Branching on symmetry in a 2-RDM bound: 9 electrons in 6 orbitals of nitrogen dioxide

Nitrogen dioxide (NO₂, SMILES O=N[O], with its heavy atoms numbered from the left). It lies in the yz plane. Bond lengths in Å: O1–N, N–O3 1.18. We keep 9 electrons in 6 localized ROHF/cc-pVDZ orbitals of the doublet, and freeze the other 14. Filled in the mean field: 1 = sp(O1), 2 = π(O1–N), 3 = π(N–O3), 4 = πx(O1–N). Half filled: 5 = σ*(O1–N–O3). Empty: 6 = πx*(O1–N–O3).

H = Σ h_pq E_pq + ½ Σ (pq|rs)(E_pq E_rs − δ_qr E_ps), where E_pq = a_p†a_q + b_p†b_q, and a and b annihilate up and down electrons. Our bounds are for this finite model, defined by these rounded integrals, with h_pq = h_qp, (pq|rs) = (qp|rs) = (rs|pq) and all others zero. Repulsion integrals under 5 were replaced by their mean field. All energies are in millihartree.
h11 = −5162, h22 = −4731, h33 = −3472, h44 = −4698, h55 = −3797, h66 = −3867, h12 = −46, h13 = −19, h15 = −12, h23 = −79, h25 = 344, h35 = −350, h46 = −390
(11|11) = 881, (11|22) = 645, (11|33) = 244, (11|44) = 640, (11|55) = 406, (11|66) = 427, (22|22) = 661, (22|33) = 316, (22|44) = 596, (22|55) = 471, (22|66) = 467, (33|33) = 661, (33|44) = 309, (33|55) = 471, (33|66) = 467, (44|44) = 645, (44|55) = 444, (44|66) = 493, (55|55) = 553, (55|66) = 509, (66|66) = 570
(12|12) = 87, (14|14) = 87, (15|15) = 35, (16|16) = 39, (23|23) = 21, (24|24) = 29, (25|25) = 114, (26|26) = 15, (35|35) = 114, (36|36) = 15, (45|45) = 13, (46|46) = 131, (56|56) = 28
(11|12) = −15, (11|13) = 12, (11|15) = −14, (11|23) = −32, (11|25) = −166, (11|35) = 65, (11|46) = 185, (22|12) = 16, (22|15) = −7, (22|23) = −5, (22|25) = −97, (22|35) = 80, (22|46) = 92, (33|12) = 5, (33|13) = −8, (33|15) = 9, (33|23) = −5, (33|25) = 80, (33|35) = −97, (33|46) = −83, (44|13) = 5, (44|25) = −79, (44|35) = 70, (44|46) = 104, (55|15) = 16, (55|23) = 30, (55|25) = 60, (55|35) = 60, (55|46) = −43, (66|15) = 9, (66|23) = 22, (66|25) = 40, (66|35) = 40, (66|46) = −51
(12|13) = −14, (12|15) = −51, (12|25) = −5, (12|35) = −5, (13|15) = 9, (14|16) = 56, (14|24) = 7, (14|26) = 6, (15|25) = 13, (15|46) = −9, (16|26) = 6, (16|56) = 5, (23|25) = 35, (23|35) = 35, (23|46) = −29, (24|26) = 9, (24|36) = −5, (24|45) = −6, (24|56) = −14, (25|35) = 11, (25|46) = −97, (26|45) = −12, (26|56) = 9, (34|36) = −5, (36|56) = 9, (45|56) = −7

We want a narrow window on the energy E of the lowest doublet. Does symmetry help more than further positivity conditions? The variational 2-RDM (two-electron reduced density matrix) lower bound, or bootstrap, is a semidefinite program. Its unknowns are the one- and two-body moments (expectation values), and it minimizes ⟨H⟩ under conditions that the true state meets. The moments that it finds, the minimizer, need not be those of any state. They can be taken real, and averaged over spin rotations and the changes of orbitals' signs that leave H unchanged. For an open shell, averaging over rotations makes the program smaller but the bound weaker. We start with the sum rules ⟨N⟩ = 9, ⟨E_pq N⟩ = 9⟨E_pq⟩ and ⟨S²⟩ = ¾, and with ⟨O†O⟩ ≥ 0 for every O that removes two electrons (the P condition), adds two (Q) or moves one (G). Our plan from the start is to branch on a symmetry. In the first step we compare that with some cheap conditions, and then we set a target for the gap. At each later step we try further conditions, going on to larger ones, up to a limit, if none gains much. We shortlist them by their results, and from that list keep the cheapest that meets the target, or else the cheapest that gains at least two thirds as much as the best.

For orbital 1, say, α1 = a1†a1, β1 = b1†b1, α1′ = 1 − α1, n1 = E11, m1 = 2 − n1, q1 = n1 − 1, S1 is its spin, and z1, s1 and d1 project on zero, single and double occupation. A configuration lists the number of electrons in each orbital. The upper bound comes from a trial state, here the lowest doublet eigenvector, at −23250.857. Its main configurations, with their weights rounded down, are 222210 95.7%, 212121 1.7%, 222012 1.4%, 222111 0.57%, 212022 0.14%, 212220 0.12%. Numbers are computed in floating point unless they are called proved. Proved bounds are rounded outwards. Unproved energies and gains can be off by 1 in their last digit, as we round them so that they add up. Working uses the printed numbers, an expectation value given without working uses the unrounded moments, and a 0 may be a small number rounded.

Step 1. P, Q and G give −23252.700, which leaves a gap of 1.843. We show a few of the moments, rounded, in units of 10⁻⁴. We mostly pick ones that differ a lot from the trial state's, or that a test below depends on.
moment | meaning | trial state | minimizer
n6 | electrons in πx*(O1–N–O3) | 594 | 680
s5 | σ*(O1–N–O3) singly occupied | 9786 | 9813
S2·S4 | spin correlation of π(O1–N) and πx(O1–N) | −29 | −68
S2·S5 | spin correlation of π(O1–N) and σ*(O1–N–O3) | 0 | −17
E52 | an electron from π(O1–N) to σ*(O1–N–O3) | 199 | 184
E65² | a pair from σ*(O1–N–O3) to πx*(O1–N–O3) | −12 | −161
E62E54 | electrons from π(O1–N) to πx*(O1–N–O3) and from πx(O1–N) to σ*(O1–N–O3) | −581 | −263
Against the trial state, the minimizer changes the terms of H that move no electrons by +3.77. Among the others, it saves most on moving two electrons from π(O1–N) and πx(O1–N) to σ*(O1–N–O3) and πx*(O1–N–O3) (−1.65), then an electron from π(O1–N) to σ*(O1–N–O3) (−1.25), then a pair from πx(O1–N) to πx*(O1–N–O3) (−0.84).

To find the numbered tests, we scan thousands of simple inequalities at the minimizer, and pick a few that it breaks, favouring short ones with a large estimated gain.

(1) An orbital that is empty or doubly occupied acts as a spin ½ (Anderson's pseudospin), which adding a pair flips. W = ¼[(n5 − 1)(n6 − 1) − (E56² + E65²)] is a product of the pseudospins of σ*(O1–N–O3) and πx*(O1–N–O3). It is ¼ or −¾ if neither is singly occupied, and otherwise 0. So W ≤ ¼(1 − s5).
⟨¼(1 − s5) − W⟩ = ⟨¼ + ¼ q5 − ¼ s5 − ¼ q5n6 + ½ E65²⟩ = 2500 + ¼(176) − ¼(9813) − ¼(205) + ½(−161) = −41, which is impossible. The trial state gives 49. Mixing in 41/90 ≈ 46% of the trial state would repair it, so alone it can close at most that much of the gap.

Erdahl's T1 condition is ⟨O†O + OO†⟩ ≥ 0 for any sum O of products of three annihilators. The three-body terms cancel. T2 is like T1, but for products of a creator followed by two annihilators. Braces limit O to some orbitals. Three sets in braces give the orbitals for each of O's three factors. We can ask that a few orbitals have a positive reduced density matrix, with only the electron numbers and spins that the other orbitals can complete. Its higher moments are new unknowns, shared with any other condition on those orbitals.
A condition's cost is its number of Lagrange multipliers: one for an equation or inequality, and r(r + 1)/2 for each spin block with r rows, which makes 2034 for P, Q and G. Its least eigenvalue is that of its matrix at the current minimizer, in the moments' units, with a row for each distinct product of operators. Its gain is the rise in the bound when we add it and solve again. A density matrix has a row for each allowed state. Higher moments are chosen to make the least eigenvalue as large as possible, even where kept conditions share them.
To search for good orbitals for a type of condition, we estimate the gains of many choices, solve with up to three of the most promising, and list the best. Other candidates may just take the orbitals of a numbered test. In all we solve with 10 conditions, and list 5.
condition | cost | least eigenvalue | gain
(1) alone | 1 | – | 0.117
density matrix of {5,6} | 14 | −21 | 0.152
T1 on {4,5,6} | 37 | −41 | 0.338
density matrix of {4,5,6} | 70 | −14 | 1.064
T2 on {4,6}†{4,5}{5,6} | 126 | −62 | 0.449

Now consider symmetry. Every term of H changes the number of electrons in {4,6} by an even amount, so an eigenstate can be taken to have a definite parity there, which is that of the number of singly occupied orbitals.
{4,6} is even in the trial state, which requires −s4 + s6 = 0. The minimizer has ⟨−s4 + s6⟩ = −263 + 234 = −29, which shows that it mixes in the other parity.

We can add the density matrix of such a set with both parities, or branch: solve once with only its even states and once with only its odd ones, and take the lower of the two bounds.
orbitals | both parities | even | odd | gain
{4,6} | −23252.684 | −23251.956 | −23151.243 | 0.744
As planned, we branch on {4,6}, which gains less than the best of the conditions above, even though we put a low cap on their cost. The density matrix with both parities already gives 0.016 of that gain. Adding all of T1 instead would gain 0.926 at a cost of 2695. The odd branch is already above the trial state, so only the even one needs more work, and its gap is 1.099. We set a target of 0.3. From now on, a density matrix keeps only the states that can occur in that branch.

Step 2.
moment | meaning | trial state | minimizer
d6 | πx*(O1–N–O3) doubly occupied | 180 | 206
z4 | πx(O1–N) empty | 165 | 179
S2·S5 | spin correlation of π(O1–N) and σ*(O1–N–O3) | 0 | −21
S4·S5 | spin correlation of πx(O1–N) and σ*(O1–N–O3) | −31 | 17
E62E54 | electrons from π(O1–N) to πx*(O1–N–O3) and from πx(O1–N) to σ*(O1–N–O3) | −581 | −451

(2) X = α4′ + α5 + β6 − β4′ − α6 takes integer values, so X(X − 1) ≥ 0.
⟨½X(X − 1)⟩ = ⟨β4′ + α6 − α4′β4′ + α4′α5 − β4′α5 − α4′α6 + β4′α6 + α4′β6 − β4′β6 − α5α6 + α5β6 − α6β6⟩ = 289 + 316 − 179 + 194 − 206 − 287 + 180 + 180 − 287 − 214 + 207 − 206 = −13, which is impossible. The trial state gives 41.

(3) W = 8 S4·S6 + 3 S2·S4 vanishes unless πx(O1–N) has an unpaired electron. If only orbital 6 has one too, W ≥ −6, and if only 2 has, W ≥ −9/4. If both have, W is 11/4 in the quartet and −25/4 or ¾ in the doublets. So W ≥ −(25/4) s4.
⟨(25/4) s4 + 8 S4·S6 + 3 S2·S4⟩ = (25/4)(221) + 8(−160) + 3(−45) ≈ −34, which is impossible. The trial state gives 149. So alone it can close at most 34/183 ≈ 19% of the gap.

(4) This tests the amplitude for moving an electron from πx(O1–N) to πx*(O1–N–O3) with the T2 operators u = b4†a4a6, v = b2†a2a6 and w = b5†a4a5, writing (u,v) for ⟨u†v + vu†⟩.
(u,u) = ⟨α4β4′α6 + α4′β4α6′⟩ = ⟨α4′ − α4′β4′ − α4′α6 + β4′α6⟩ = 289 − 179 − 287 + 180 = 3
(v,v) = ⟨α2β2′α6 + α2′β2α6′⟩ = ⟨α2′ − α2′β2′ − α2′α6 + β2′α6⟩ = 109 − 7 − 56 + 75 = 121
(w,w) = ⟨α4α5β5′ + α4′α5′β5⟩ = ⟨α5 − α4′α5 + α4′β5 − α5β5⟩ = 5097 − 194 + 206 − 202 = 4907
(u,v) = ⟨−a2†b4†b2a4⟩ = −30
(u,w) = ⟨−a6†b5†b4a5⟩ = −214
(v,w) = 0
For O = 20u + 4v + w, (O,O) = 400(3) + 16(121) + 4907 + 160(−30) + 40(−214) + 8(0) = −5317, which is impossible. The trial state gives 2326. So alone it can close at most 5317/7643 ≈ 70% of the gap.

Doublet or quartet limits O to that spin.
We solve with 14 conditions, and list 9.
condition | cost | least eigenvalue | gain
(4) alone | 1 | – | 0.142
(3) alone | 1 | – | 0.014
(4) with any coefficients | 6 | −13 | 0.148
density matrix of {4,5,6} | 23 | −28 | 0.517
T1 on {4,5,6} | 37 | −35 | 0.254
T2 on {1,5} | 39 | −0.98 | 0.004
(2) for every choice of orbitals | 60 | – | 0.018
doublet T2 on {4,6}†{2,5}{4,6} | 136 | −60 | 0.481
T1 on {4,6}{2,5,6}{4,5,6} | 146 | −40 | 0.356
We keep the density matrix of {4,5,6}, and the gap falls to 0.582.

Step 3. The unit is now 10⁻⁵.
moment | meaning | trial state | minimizer
m3 | holes in π(N–O3) | 136 | 257
m3n6 | holes in π(N–O3) times electrons in πx*(O1–N–O3) | 209 | 433
S1·S5 | spin correlation of sp(O1) and σ*(O1–N–O3) | 0 | 7
S2·S3 | spin correlation of π(O1–N) and π(N–O3) | −5 | 15
E52E64 | electrons from π(O1–N) to σ*(O1–N–O3) and from πx(O1–N) to πx*(O1–N–O3) | 17610 | 17983

(5) Let T = S1 + S3, the spin of sp(O1) and π(N–O3), and R = S − T. They must couple to spin ½, so T·S = ½(S² + T² − R²) is 0 if T² = 0, and otherwise has these ranges: T² = ¾, −¼ to ¾; T² = 2, −½ to 1. So T² − T·S ≥ 0.
⟨T·R⟩ = ⟨S1·S2 + S1·S4 + S1·S5 + S1·S6 + S2·S3 + S3·S4 + S3·S5 + S3·S6⟩ = 0 + 0 + 7 + (−1) + 15 + (−5) + 6 + 8 = 30
With T·S = T² + T·R, ⟨T² − T·S⟩ = ⟨−T·R⟩ = −30, which is impossible. The trial state gives 8.7. So alone it can close at most 30/38.7 ≈ 78% of the gap.

(6) While π(N–O3) holds one electron, the other orbitals have spin 0 or 1, to make ½ in all. Then S3·S = ½(S² + S3² − (S − S3)²) is ¾ or −¼. So S3·S ≤ ¾ s3.
⟨S3·S⟩ = ⟨¾ s3 + S1·S3 + S2·S3 + S3·S4 + S3·S5 + S3·S6⟩ = ¾(175) + 0 + 15 + (−5) + 6 + 8 ≈ 155
⟨¾ s3 − S3·S⟩ = ¾(175) − 155 = −23.75, which is impossible. The trial state gives 7.4. So alone it can close at most 23.75/31.15 ≈ 76% of the gap.

T2′ extends T2 by letting each of its two squares add its own single annihilators, on any of the same orbitals, to O.
We solve with 34 conditions, and list 12. From a long list like this one we also drop some at random, but never the best of all.
condition | cost | least eigenvalue | gain
(5) alone | 1 | – | 0.018
(6) alone | 1 | – | 0.015
(6) for every choice of orbitals | 6 | – | 0.016
(5) for every choice of orbitals | 15 | – | 0.018
T2 on {1,5} | 39 | −7.9 | 0.003
doublet T2 on {4,6}†{2,5}{4,6} | 136 | −45 | 0.019
density matrices of {2,3,5,6} and {2,4,5,6} | 236 | −54 | 0.523
doublet T2 on {2,4,5,6}†{6}{2,4,5} | 300 | −8.7 | 0.000
T2 on {4,5,6}†{2,6}{2,4,5} | 681 | −53 | 0.075
T1 on {2,3,4,5,6} | 875 | −84 | 0.039
T2 on {2,4,5,6} | 2380 | −184 | 0.173
T2′ on {2,3,4,5,6}†{2,6}{4,5,6} | 2470 | −106 | 0.191
The last addition has cut the gain of doublet T2 on {4,6}†{2,5}{4,6} from 0.481 to 0.019. We keep the density matrices of {2,3,5,6} and {2,4,5,6}, and the gap falls to 0.059.

That meets the target. Without branching, the same additions and the density matrix of {4,6} with both parities would leave 0.154. For comparison, the even branch would leave 0.545 with all of T1 at a cost of 2695, or 0.011 with all of T2′ at a cost of 30201.

For the member of the multiplet with Sz = S, which S₊ annihilates, instead of the average over rotations, P, Q and G alone would cost 5772 and leave an energy gap of 0.209.

For the conditions that we kept, the Lagrange multipliers write H as a constant plus terms with nonnegative expectation values (a sum-of-squares certificate, too long to print). Rounding them and the trial state, checking in exact arithmetic and rounding the result outwards proves that the odd branch is at least −23151.244, and that −23250.917 ≤ E ≤ −23250.857.
Evaluating the certificate in the trial state shows where the remaining gap is, rounded so as to add up: 0.017 in Q, 0.034 in G and 0.008 in the density matrices of {2,3,5,6} and {2,4,5,6}. The other conditions have under 0.001 each.